Quantum Max Cut on a polyhedron of 12 triangles and 1 hexagon, with weights

On 10 qubits, hᵢⱼ = (1 − SWAPᵢⱼ)/2 projects on a singlet. Bound the top eigenvalue λ of Σ w hᵢⱼ over the 21 edges:
w = 3 on 2–3, 2–8, 3–5, 3–9, 5–6, 6–9, 6–10, 8–9, 8–10
w = 2 on 2–9, 5–9, 9–10
w = 1 on 1–2, 1–3, 1–8, 3–4, 4–5, 4–6, 6–7, 7–8, 7–10

Bounds are rounded outwards (lower ones down, upper ones up). Percentages come from the printed bounds, and the share of λ that the matching achieves is rounded down.

Any state's score bounds λ from below. A maximum cut, {1,2,4,5,7,9,10} | {3,6,8}, misses 1–2, 2–9, 4–5, 5–9, 7–10, 9–10, and scores 33/2 as a product state. Singlets on the matching 1–2, 3–5, 6–10, 8–9 leave 1/4 on the other edges, and score 10 + 32/4 = 18.

From above, a star of d edges has Σh ≤ (d+1)/2, so the positive parts of 2⟨h⟩ − 1 form a fractional matching. Its dual, yᵢ + yⱼ ≥ w with y = 2 on {3,6,8} and 1 on {2,5,9,10} (0 elsewhere), gives λ ≤ (42 + 10)/2 = 26.

Squares of Hermitian operators are nonnegative, and expand by h² = h and {hᵢⱼ, hᵢₖ} = (hᵢⱼ + hᵢₖ − hⱼₖ)/2. Images are under the 6 symmetries generated by (3 8)(4 7)(5 10) and (1 4)(2 5)(6 8).
  (2 − (h₂,₃ + h₃,₅ + h₃,₉))² = 4 − 2(h₂,₃ + h₃,₅ + h₃,₉) − 0.5(h₂,₅ + h₂,₉ + h₅,₉), weight 4, 3 images
  (8 − (h₁,₃ + h₃,₄) − 4(h₂,₃ + h₃,₅ + h₃,₉))² = 64 − 8.5(h₁,₃ + h₃,₄) − 28(h₂,₃ + h₃,₅ + h₃,₉) − 2(h₁,₂ + h₁,₅ + h₁,₉ + h₂,₄ + h₄,₅ + h₄,₉) − 0.5h₁,₄ − 8(h₂,₅ + h₂,₉ + h₅,₉), weight 4, 3 images
  (3 − 2(h₁,₂ + h₁,₃ + h₂,₃))² = 9 − 6(h₁,₂ + h₁,₃ + h₂,₃), weight 3, 6 images
  (3 − 2(h₂,₃ + h₂,₉ + h₃,₉))² = 9 − 6(h₂,₃ + h₂,₉ + h₃,₉), weight 3, 6 images
The weighted sum is ≥ 0, with constant 3×4×4 + 3×4×64 + 6×3×9 + 6×3×9 = 1140. Dropping non-edges, each coefficient of −h should reach 52w:
  1–2, 4–5, 7–10: 2×4×2 + 2×3×6 = 52
  1–3, 1–8, 3–4, 4–6, 6–7, 7–8: 4×8.5 + 3×6 = 52
  2–3, 2–8, 3–5, 5–6, 6–10, 8–10: 4×2 + 4×28 + 2×3×6 = 156
  2–9, 5–9, 9–10: 2×4×0.5 + 2×4×8 + 2×3×6 = 104
  3–9, 6–9, 8–9: 4×2 + 4×28 + 2×3×6 = 156
So λ ≤ 1140/52 < 21.9231.

Diagonalization certifies 20.50627 ≤ λ ≤ 20.50628. Measured from the lower end, the stars are 27% off and these squares 6.9%. At level k of a hierarchy, a semidefinite program finds the best sum of squares of degree-k polynomials in Paulis or swaps:
  Pauli level 1 (12 moments): λ ≤ 28.6552, 40% off
  swap level 1 (132 moments): λ ≤ 20.9736, 2.3% off
  Pauli level 2 (132 moments, 0.1 s): λ ≤ 20.7115, 1.0% off
  swap level 1 plus products of two edges (632 moments, 1 s): λ ≤ 20.50628, <0.001% off

Uncertified ⟨h⟩ at swap level 1 (in brackets, the top eigenstate), for one edge of each symmetry class: 0.49 (0.42) on 1–2, 0.31 (0.31) on 1–3, 0.63 (0.60) on 2–3, 0.23 (0.22) on 2–9, 0.55 (0.57) on 3–9. The relaxation puts 7.601 on the 21 pairs within {2,3,5,6,8,9,10}, where a total spin ≥ 1/2 allows (7 − 1)(7 + 3)/8 = 7.5. That constraint alone gives 20.9445, closing 6% of the gap.

Total spin 5 scores 0. For each lower total spin S, the top eigenvalue, and its bound from swap level 1 with ⟨hS²⟩ = S(S+1)⟨h⟩ imposed:
  S = 4, irrep [9,1], dimension 10 − 1 = 9: x/2 ≈ 9.352, where x³ − 38x² + 424x − 1180 = 0; bound 9.353
  S = 3, irrep [8,2], dimension 45 − 10 = 35: 15.750; bound 15.977
  S = 2, irrep [7,3], dimension 120 − 45 = 75: 20.344; bound 20.485
  S = 1, irrep [6,4], dimension 210 − 120 = 90: 20.506; bound 20.965
  S = 0, irrep [5,5], dimension 252 − 210 = 42: 20.294; bound 20.689
Only S = 0 and 1 have bounds reaching λ.

By the printed squares alone, the matching achieves 18/21.9231 ≥ 82.1% of λ.